Both bounds from the moments of r₁₂: Fe²⁴⁺

In the 3D continuum, two particles around a fixed centre have, in scaled units of 676 hartrees,
H = p₁²/2 + p₂²/2 − 1/r₁ − 1/r₂ + V, with V = 1/(26r₁₂).
Bound the lowest energy E.

Final and intermediate bounds are rounded outwards (lower ones down, upper ones up), with their terms rounded in the safe direction and Δ down. Gaps come from the printed bounds.

1. The bare state. Without V the ground state is φ = exp(−r₁ − r₂), at −1, and the next level is 3/8 higher. That alone gives E ≥ −1. Convolving the two clouds gives u = r₁₂ the density (u²/2 + u³ + 2u⁴/3)e^(−2u), so
⟨1/u⟩ = 5/8, ⟨u⟩ = 35/16, ⟨u²⟩ = 6, ⟨u³⟩ = 315/16, ⟨u⁴⟩ = 75, ⟨u⁵⟩ = 10395/32.

2. Lower bounds. For any f(u), write ⟨f⟩φ as fφ plus a part orthogonal to φ. A state's overlap with the first is limited by its ⟨V⟩, and with the second by its excitation energy, through Cauchy–Schwarz. So E ≥ −1 + Δ whenever 0 < Δ < 3/8 and ⟨f⟩²/Δ ≥ ⟨f²/V⟩ + Var f/(3/8 − Δ).
f = 1 is Bazley's choice: ⟨1/V⟩ ≤ 56.875 allows Δ = 0.01758, so E ≥ −0.98242.
f = 1 − 0.18u: f² = 1 − 0.36u + 0.0324u², ⟨f⟩ ≥ 0.60625, ⟨f²/V⟩ ≤ 17.300 and Var f ≤ 0.03937. As 0.60625²/0.02110 ≥ 17.300 + 0.03937/(3/8 − 0.02110), E ≥ −0.9789.
f = 1 − 0.36u + 0.037u²: f² = 1 − 0.72u + 0.2036u² − 0.02664u³ + 0.001369u⁴, ⟨f⟩ ≥ 0.4345, ⟨f²/V⟩ ≤ 8.3873 and Var f ≤ 0.03601. As 0.4345²/0.02223 ≥ 8.3873 + 0.03601/(3/8 − 0.02223), E ≥ −0.97777.

3. Upper bounds. The trial state g(u)φ lies ⟨g′² + Vg²⟩/⟨g²⟩ above −1.
g = 1: E ≤ −1 + 0.024039 ≤ −0.97596.
g = 1 + 0.015u: g² = 1 + 0.03u + 0.000225u² and g′² = 0.000225, so E ≤ −1 + (0.000225 + 0.025212)/1.0669 ≤ −0.97615.
A quadratic term would gain less than 0.00004 (uncertified).

4. A local energy, for comparison. With ρ² = r₁² + r₂², ψ = φ·e^(0.0108ρ) has Hψ/ψ = −1 − 0.0108²/2 + 0.0108(r₁ + r₂)/ρ − 0.027/ρ + V. Since ρ ≤ r₁ + r₂ and r₁₂ ≤ √2·ρ, E ≥ −1 − 0.0108²/2 + 0.0108 ≥ −0.98926.

Result: −0.97777 ≤ E ≤ −0.97615. Relative to the trial energy's rise above step 1, 0.02385, the gaps are 26.3% (constant f), 11.5% (linear f), 6.8% (quadratic f) and 55.0% (local energy). A large basis gives −0.97619 (uncertified), 0.00158 above the lower bound and 0.00004 below the upper.